Ground state of 6 logarithmic charges on the real line beside 1 fixed charge

6 classical unit charges move on the real line, with the pair energy −ln|x − x′|. Each also has the energy U(x) = x²/2 − 3x − 2 ln|x|, from a displaced harmonic trap and a charge 2 fixed at 0. Find the lowest energy E₀, and how many charges lie on each side of 0.

Bounds, including the cost of any other n, are rounded outwards (lower ones down, upper ones up). Gaps come from the printed bounds.

With the order fixed, and the number n of charges left of 0, every term is convex, so the energy lies above its tangent plane and a stationary point is that sector's minimum. Following Stieltjes, let y = Π(x − x_i). The force on x_i from the other mobile charges is y″/(2y′), and must equal U′ = x − 3 − 2/x. So xy″ + (−2x² + 6x + 4)y′ vanishes at all 6 zeros of y, and is a multiple of y. The leading power fixes the factor as −12x + λ, with λ still free.

Moving −12xy to the left leaves a tridiagonal eigenvalue problem for λ:
1 ↦ 12x
x ↦ 10x² + 6x + 4
x² ↦ 8x³ + 12x² + 10x
x³ ↦ 6x⁴ + 18x³ + 18x²
x⁴ ↦ 4x⁵ + 24x⁴ + 28x³
x⁵ ↦ 2x⁶ + 30x⁵ + 40x⁴
x⁶ ↦ 36x⁶ + 54x⁵
The leading minors of λ minus this matrix, by the three-term recursion, are
λ
λ² − 6λ − 48
λ³ − 18λ² − 76λ + 576
λ⁴ − 36λ³ + 104λ² + 2808λ − 3456
λ⁵ − 60λ⁴ + 800λ³ + 3336λ² − 58080λ − 13824
λ⁶ − 90λ⁵ + 2440λ⁴ − 14904λ³ − 174800λ² + 1279296λ + 967680
λ⁷ − 126λ⁶ + 5572λ⁵ − 96264λ⁴ + 275344λ³ + 7211808λ² − 38814336λ − 33343488

The last has 7 real roots. Each gives a y with a different n, as isolating its zeros in interval arithmetic shows, so every sector is covered. Σx and E use the unrounded zeros.
λ | Σx | zeros | n | E, at least
−7.939 | 21.969 | 1.567, 2.425, 3.229, 4.032, 4.876, 5.841 | 0 | −41.869850
−0.757 | 18.378 | −0.772, 2.031, 2.944, 3.805, 4.688, 5.683 | 1 | −38.4600
7.343 | 14.329 | −1.134, −0.489, 2.521, 3.5, 4.446, 5.486 | 2 | −31.8173
16.343 | 9.828 | −1.434, −0.796, −0.346, 3.047, 4.123, 5.234 | 3 | −21.8378
26.174 | 4.913 | −1.7, −1.067, −0.602, −0.261, 3.644, 4.899 | 4 | −8.3468
36.768 | −0.384 | −1.944, −1.315, −0.843, −0.477, −0.206, 4.4 | 5 | 8.8787
48.067 | −6.033 | −2.17, −1.546, −1.07, −0.689, −0.39, −0.168 | 6 | 30.1502
Each sector attains its E, so −41.869850 ≤ E₀ ≤ −41.869849, with n = 0. Any other n costs at least 3.4 more. For n = 0, y ≈ x⁶ − 21.97x⁵ + 194.9x⁴ − 890.9x³ + 2206x² − 2796x + 1409.

Cluster bounds, for comparison. Averaging over all subsets of m charges, E is 30/(m(m − 1)) times the mean energy of a subset in the weaker field tU, with t = (m − 1)/5. The same equation gives a subset's minimum. The last column is the gap per pair, relative to the unit coupling.
m | t | best positions | minimum | factor | lower bound | gap
2 | 1/5 | 2.195, 5.108 | −3.32681 | 15 | −49.903 | 54%
3 | 2/5 | 1.9, 3.626, 5.446 | −9.19340 | 5 | −45.967 | 27%
4 | 3/5 | 1.742, 3.009, 4.256, 5.631 | −17.59502 | 5/2 | −43.988 | 14%
5 | 4/5 | 1.64, 2.657, 3.628, 4.627, 5.753 | −28.49499 | 3/2 | −42.743 | 5.8%